The 6dσ level of NH⁷⁺ at R = 10 bohr

An electron in ℝ³ has H = −½Δ − 7/r_A − 1/r_B in atomic units, with A and B fixed 10 apart. In ξ = (r_A+r_B)/10 and η = (r_B−r_A)/10, 6dσ has axial angular momentum m = 0, 3 nodes in ξ and 2 nodes in η. We enclose the 6dσ eigenvalue E.

Bounds are rounded outwards (lower ones down, upper ones up). Gaps and percentages come from the printed numbers, unless stated otherwise.

At R = 0 the level is the 6d state of charge 8, at −8/9. 4sσ, 5pσ and 6dσ never cross, so at large R they end at −49/32 (n = 4 on A), −49/50 (n = 5 on A) and −49/72 (n = 6 on A), 6dσ with parabolic numbers n₁ = 3, n₂ = 2. The multipole series −49/72 − 1/R + 9/(7R²) + 522/(49R³) estimates −0.7570, without proof.

With E = −(1/50)p², 2r_Ar_B(H−E) splits into
X = −∂(ξ²−1)∂ + p²(ξ²−1) − 80ξ on ξ > 1 and Y = −∂(1−η²)∂ + p²(1−η²) − 60η on |η| < 1.
Let α be X's fourth eigenvalue, and β Y's third. Both grow with p, and they cancel at the p of 6dσ. So any p and λ with α ≥ λ ≥ −β prove E ≥ −(1/50)p², and the reverse inequalities prove the reverse.

For a lower bound take p = 6.3 and λ = −11, and put ν = 80/2p = 400/63 and x = 12.6(ξ−1). Expand in Laguerre functions, f = e^(−x/2) Σ cₖLₖ(x). X is the diagonal 25.2(k+1/2) − ν(ν−1) − 80, plus D†D with D = x d/dx + x/2 − 337/63. D†D is a sum of squares that link neighbouring k. Dropping the squares that reach k ≥ 5 can only lower X + 11. It leaves a diagonal tail ≥ 35.6 and this form, exact in the proof and rounded here:
−90.36c₀² − 65.16c₁² − 39.96c₂² − 14.76c₃² + 10.44c₄² + (5.349c₀ + c₁)² + (4.349c₁ + 2c₂)² + (3.349c₂ + 3c₃)² + (2.349c₃ + 4c₄)².
Gaussian elimination, here and below on the exact form, gives the pivots −61.7 (c₀), −44.8 (c₁), −23.1 (c₂), 4.13 (c₃), 5.08 (c₄). Each negative one counts an eigenvalue under λ, and with 3 negative pivots, α ≥ −11.

On series Σ (2l+1)uₗPₗ(η) of Legendre polynomials, Y − 11 has the form Σ [(2l+1)(l²+l−71)uₗ² + 60(l+1)(uₗ−uₗ₊₁)² + 39.69(l+1)(l+2)(uₗ−uₗ₊₂)²/(2l+3)]. Dropping the squares that reach l ≥ 10 leaves a tail ≥ 39 and this symmetric 10×10 band matrix:
l | diagonal | to l+1 | to l+2 | pivot
0 | 15.46 | −60 | −26.46 | 15.5
1 | 20.63 | −120 | −47.63 | −212
2 | 69.5 | −180 | −68.04 | 258
3 | 142.8 | −240 | −88.2 | 88.0
4 | 257.3 | −300 | −108.2 | −616
5 | 425.4 | −360 | −128.2 | 874
6 | 659.4 | −420 | −148.2 | 602
7 | 971.3 | −480 | −168.1 | 604
8 | 1185 | −540 | – | 567
9 | 1069 | – | – | 145
With 2 negative pivots, β ≥ 11 and E ≥ −(1/50)(6.3)² ≥ −0.794.

For an upper bound keep every square, but set the coefficients with k ≥ 5 or l ≥ 10 to zero, which can only raise α and β. At p = 6.15, λ = −13.3 and ν = 800/123, X + 13.3 gives
−90.20c₀² − 65.60c₁² − 41.00c₂² − 16.40c₃² + 8.201c₄² + (5.504c₀ + c₁)² + (4.504c₁ + 2c₂)² + (3.504c₂ + 3c₃)² + (2.504c₃ + 4c₄)² + (1.504c₄)²,
with pivots −59.9 (c₀), −43.8 (c₁), −22.9 (c₂), 3.70 (c₃), −0.623 (c₄), so α < −13.3. Y − 13.3 gives Σ [(2l+1)(l²+l−73.3)uₗ² + 60(l+1)(uₗ−uₗ₊₁)² + 37.8225(l+1)(l+2)(uₗ−uₗ₊₂)²/(2l+3)]:
l | diagonal | to l+1 | to l+2 | pivot
0 | 11.92 | −60 | −25.22 | 11.9
1 | 11.49 | −120 | −45.39 | −291
2 | 53.55 | −180 | −64.84 | 210
3 | 120.3 | −240 | −84.05 | 32.2
4 | 228.3 | −300 | −103.2 | −2291
5 | 389.9 | −360 | −122.2 | 643
6 | 617.5 | −420 | −141.2 | 470
7 | 922.9 | −480 | −160.2 | 410
8 | 1318 | −540 | – | 326
9 | 1816 | – | – | −133
With 3 negative pivots, β < 13.3 and E < −0.756.

Keeping N Laguerre and L Legendre terms, and tuning p, gives these bounds on E. The spreads are the distances between the two bounds on α, and on β, at the true p.
N | L | α spread | β spread | lower | upper | gap/(−E) | time
0 | 0 | – | – | −2.15 | none | – | 5 ms
5 | 4 | 0.2 | 86 | −1.42 | −0.45 | 127% | 7 ms
5 | 6 | 0.2 | 50 | −1.15 | −0.62 | 69% | 6 ms
5 | 8 | 0.2 | 10 | −0.813 | −0.723 | 12% | 7 ms
5 | 10 | 0.2 | 2 | −0.782 | −0.757 | 3.3% | 6 ms
5 | 12 | 0.2 | 0.1 | −0.7650 | −0.7619 | 0.41% | 7 ms
6 | 14 | 0.0004 | 0.002 | −0.762928 | −0.762909 | 0.0025% | 9 ms
8 | 16 | 3×10⁻⁹ | 1×10⁻⁵ | −0.76291213 | −0.76291202 | 1.4×10⁻⁵% | 8 ms
8 | 18 | 3×10⁻⁹ | 5×10⁻⁸ | −0.76291203027 | −0.76291202982 | 5.9×10⁻⁸% | 8 ms
The first row, with no squares, solves 14p + 40/p − 1600/p² = 134. With long cuts but one whole group of squares omitted, the bound is −1.22 without 60(1−η) (60% too low), −1.06 without p²(1−η²) (39% too low) and −0.893 without D†D (17% too low). The estimate −0.7570 was 0.77% too high.

Uncertified, the eigenfunctions of X and Y for 6dσ have ⟨ξ⟩ = 1.578, ⟨ξ²⟩ = 2.722, ⟨η⟩ = 0.641 and ⟨η²⟩ = 0.468. So ⟨1/r_A⟩ = (1/5)(1.578 + 0.641)/(2.722 − 0.468) = 0.197, ⟨1/r_B⟩ = (1/5)(1.578 − 0.641)/(2.722 − 0.468) = 0.0831. Their unrounded values give ⟨−½Δ⟩ = 0.699 and, by the virial theorem, dE/dR = 0.0064.

Changing the number of ξ nodes from 3, cuts that reach a gap of 0.01% before rounding give:
level | ξ, η nodes | p | N | L | E
3dσ | 0, 2 | 12 | 3 | 18 | [−2.8369, −2.8367]
4dσ | 1, 2 | 9.1 | 4 | 16 | [−1.6382, −1.6380]
5dσ | 2, 2 | 7.3 | 5 | 15 | [−1.0751, −1.0750]
6dσ | 3, 2 | 6.2 | 6 | 14 | [−0.76293, −0.76290]
7dσ | 4, 2 | 5.3 | 7 | 13 | [−0.57066, −0.57061]
Written as −64/(2(n−δ)²), their midpoints have the quantum defects δ ≈ −0.359, −0.420, −0.456, −0.476 and −0.489.